Free energy of the lattice gas on the edge-decorated diamond lattice with two types of bond

The infinite edge-decorated diamond lattice has sites A to F in each cell (x,y,z). With a bare letter meaning cell 0, the bonds of type 1 are the translates of A–B, A–F(0,0,−1), B–C, B–D, C–F(0,−1,0) and D–F; those of type 2 are the translates of B–E(−1,0,0) and E–F. Each site holds n = 0 or 1 particles. The Boltzmann weight has a factor (1/5)^(nᵢnⱼ) for each bond of type 1, (5/2)^(nᵢnⱼ) for each bond of type 2 and 10^nᵢ for each site. Z sums these weights on a box of N sites with free boundaries. Bound p = lim (ln Z)/N, which is −βf per site.

Bounds are rounded outwards (lower ones down, upper ones up), and the gaps between them come from the printed numbers.

Give the states 0, 1 independent probabilities (2/7, 5/7) on A, C and D; (4/7, 3/7) on B and F; (1/19, 18/19) on E. By Gibbs–Bogoliubov, p is at least any state's entropy plus its mean log weight, here 0.56114 + (15/49) ln(1/5) + (18/133) ln(5/2) + (25/38) ln 10, so p ≥ 1.7073.

Order the sites by z, then y, then x, then letter, and write the weight as a product of one factor W per site, which depends on that site and on a few earlier ones, its shield. Summing over the last site turns its W into a number R(shield), and so on backwards, so each site multiplies Z by between min R and max R. Moving a positive factor from some sites in one W to their translates in another leaves p unchanged, and can make R more even. Each site is numbered 0, and its shield 1, 2, … is the first k of its list, but always includes those before the semicolon, with which it interacts.
A: F(0,0,−1); E(−1,0,0), F(0,−1,0), F(0,1,−1), F(1,−1,0), F(1,0,−1), F(−1,0,0), F(1,1,−1), F(0,2,−1)
B: A, E(−1,0,0); F(0,−1,0), F(0,1,−1), F(1,−1,0), F(1,0,−1), F(−1,0,0), F(1,1,−1), F(0,2,−1)
C: B, F(0,−1,0);
D: B; F(0,1,−1), F(1,−1,0), F(1,0,−1), F(−1,0,0), F(1,1,−1), F(0,2,−1), F(0,−1,0), F(−1,2,−1)
E: D, F(1,−1,0), F(1,0,−1), F(0,1,−1), F(1,1,−1), F(2,−1,0), F(2,0,−1), F(−1,0,0), F(0,2,−1)
F: E, D; F(0,1,−1), F(−1,0,0), F(0,2,−1), F(0,−1,0), F(1,−1,0), F(1,1,−1), F(−1,2,−1)

With nothing moved, only the sites that interact with site 0 matter.
A: W = (1/5)^(n₀n₁) · 10^n₀, so R(0) = 1 + 10 = 11, R(1) = 1 + 2 = 3.
B: W = (1/5)^(n₀n₁) · (5/2)^(n₀n₂) · 10^n₀, so R(00) = 1 + 10 = 11, R(01) = 1 + 25 = 26, R(10) = 1 + 2 = 3, R(11) = 1 + 5 = 6.
C: W = (1/5)^(n₀n₁ + n₀n₂) · 10^n₀, so R(00) = 1 + 10 = 11, R(01) = R(10) = 1 + 2 = 3, R(11) = 1 + 2/5 = 7/5.
D: W = (1/5)^(n₀n₁) · 10^n₀, so R(0) = 1 + 10 = 11, R(1) = 1 + 2 = 3.
E: W = 10^n₀, and R = 1 + 10 = 11 always.
F: W = (1/5)^(n₀n₂) · (5/2)^(n₀n₁) · 10^n₀, so R(00) = 1 + 10 = 11, R(01) = 1 + 2 = 3, R(10) = 1 + 25 = 26, R(11) = 1 + 5 = 6.
Hence 3 × 3 × 7/5 × 3 × 11 × 3 ≤ e^(6p) ≤ 11 × 26 × 11 × 11 × 11 × 26, and 1.188 ≤ p ≤ 2.685.

At k = 0, move factors from 1 of A to 0 of F; 1 of B to 0 of A; 2 of B to 0 of E; 1 of C to 0 of B; 2 of C to 0 of F; 1 of D to 0 of B; 2 of F to 0 of D and 1 of F to 0 of E.
A: W = (1/5)^(n₀n₁) · 10^n₀ · (32/11)^n₁ · (8/17)^n₀, so R(0) = 1 + 80/17 = 97/17, R(1) = 32/11 + 512/187 = 96/17.
B: W = (1/5)^(n₀n₁) · (5/2)^(n₀n₂) · 10^n₀ · (17/8)^n₁ · (11/17)^n₂ · (5/14)^n₀ · (11/32)^n₀, so R(00) = 1 + 1.228 = 2.228, R(01) = 0.647 + 1.986 = 2.633, R(10) = 2.125 + 0.522 = 2.647, R(11) = 1.375 + 0.844 = 2.219.
C: W = (1/5)^(n₀n₁ + n₀n₂) · 10^n₀ · (14/5)^(n₁ + n₂), so R(00) = 1 + 10 = 11, R(01) = R(10) = 14/5 + 28/5 = 42/5, R(11) = 196/25 + 392/125 = 1372/125.
D: W = (1/5)^(n₀n₁) · 10^n₀ · (32/11)^n₁ · (8/17)^n₀, so R(0) = 1 + 80/17 = 97/17, R(1) = 32/11 + 512/187 = 96/17.
E: W = 10^n₀ · (17/11)^(2n₀), and R = 1 + 2890/121 = 3011/121 always.
F: W = (1/5)^(n₀n₂) · (5/2)^(n₀n₁) · 10^n₀ · (11/32)^n₀ · (5/14)^n₀ · (17/8)^n₂ · (11/17)^n₁, so R(00) = 1 + 1.228 = 2.228, R(01) = 2.125 + 0.522 = 2.647, R(10) = 0.647 + 1.986 = 2.633, R(11) = 1.375 + 0.844 = 2.219.
Hence, rounding outwards, 96/17 × 2.219 × 42/5 × 96/17 × 3011/121 × 2.219 ≤ e^(6p) ≤ 97/17 × 2.647 × 11 × 97/17 × 3011/121 × 2.647, and 1.733 ≤ p ≤ 1.841.

At k = 1, move factors from 1 of A to 0 of F; 1 of B to 0 of A; 2 of B to 0 of E; 1 of C to 0 of B; 2 of C to 0 of F; 1 of D to 0 of B; 1 of E to 0 of D; 2 of F to 0 of D; 1 of F to 0 of E and 1,2 of F to 0,1 of E.
A: W = (1/5)^(n₀n₁) · 10^n₀ · (29/10)^n₁ · (6/13)^n₀, so R(0) = 1 + 60/13 = 73/13, R(1) = 29/10 + 174/65 = 145/26.
B: W = (1/5)^(n₀n₁) · (5/2)^(n₀n₂) · 10^n₀ · (13/6)^n₁ · (9/14)^n₂ · (5/14)^(2n₀), so R(00) = 1 + 1.276 = 2.276, R(01) = 0.643 + 2.050 = 2.693, R(10) = 2.1667 + 0.5527 ≈ 2.719, R(11) = 1.393 + 0.888 = 2.281.
C: W = (1/5)^(n₀n₁ + n₀n₂) · 10^n₀ · (14/5)^(n₁ + n₂), so R(00) = 1 + 10 = 11, R(01) = R(10) = 14/5 + 28/5 = 42/5, R(11) = 196/25 + 392/125 = 1372/125.
D: W = (1/5)^(n₀n₁) · 10^n₀ · (14/5)^n₁ · (13/18)^n₀ · (9/16)^n₀, so R(0) = 1 + 65/16 = 81/16, R(1) = 14/5 + 91/40 = 203/40.
E: W = 10^n₀ · (14/9)^n₀ · (18/13)^n₁ · (11/6)^n₀ · (12/17)^(n₀n₁), so R(0) = 1 + 770/27 = 797/27, R(1) = 18/13 + 6160/221 = 6466/221.
F: W = (1/5)^(n₀n₂) · (5/2)^(n₀n₁) · 10^n₀ · (10/29)^n₀ · (5/14)^n₀ · (16/9)^n₂ · (6/11)^n₁ · (17/12)^(n₁n₂), so R(00) = 1 + 1.232 = 2.232, R(01) = 1.778 + 0.438 = 2.216, R(10) = 0.5455 + 1.6794 ≈ 2.225, R(11) = 1.374 + 0.846 = 2.220.
Hence, rounding outwards, 145/26 × 2.275 × 42/5 × 81/16 × 6466/221 × 2.215 ≤ e^(6p) ≤ 73/13 × 2.720 × 11 × 203/40 × 797/27 × 2.232, and 1.743 ≤ p ≤ 1.823.

Next, arbitrary moved factors are optimized for each side separately, the lower one by a local search. The upper bound is then the Markov entropy decomposition, which replaces the entropy per site by that of a site given its shield. Gaps are relative to Δ = p − 1.5184, the gain over uniformly random states, which is 0.262 at the midpoint of the best bounds.
k | shield states | p ≥ | p ≤ | gap/Δ | time
0 | 17 | 1.761 | 1.804 | 16% | 0.2 s
1 | 18 | 1.761 | 1.803 | 16% | 0.2 s
2 | 24 | 1.762 | 1.802 | 15% | 0.2 s
3 | 44 | 1.78019 | 1.78116 | 0.37% | 0.2 s
5 | 164 | 1.78056 | 1.78072 | 0.061% | 0.3 s
7 | 644 | 1.780609 | 1.780665 | 0.021% | 1 s
9 | 2,564 | 1.780632 | 1.780643 | 0.0042% | 13 s

The Bethe approximation, 1.780636, is not excluded by the bounds. At k = 5, the upper bound is 2.685 with nothing moved, 1.8035 with one-site factors, 1.78075 with pairs and 1.78072 with triples, as with all factors.

The local distribution that attains the k = 9 upper bound has, uncertified, ⟨nᵢnⱼ⟩ = 0.235 on type 1, ⟨nᵢnⱼ⟩ = 0.520 on type 2 and ⟨nᵢ⟩ = 0.640, against 0.306, 0.406 and 0.658 in the product state. With the weight 10^(nᵢ) changed to w^(nᵢ), w = 1000/101 gives p ≤ 1.774275 and w = 101/10 gives p ≤ 1.787021. As p is convex in ln w, with slope ⟨nᵢ⟩, chords to p ≥ 1.780632 prove 0.6388 ≤ ⟨nᵢ⟩ ≤ 0.6421, averaged over sites.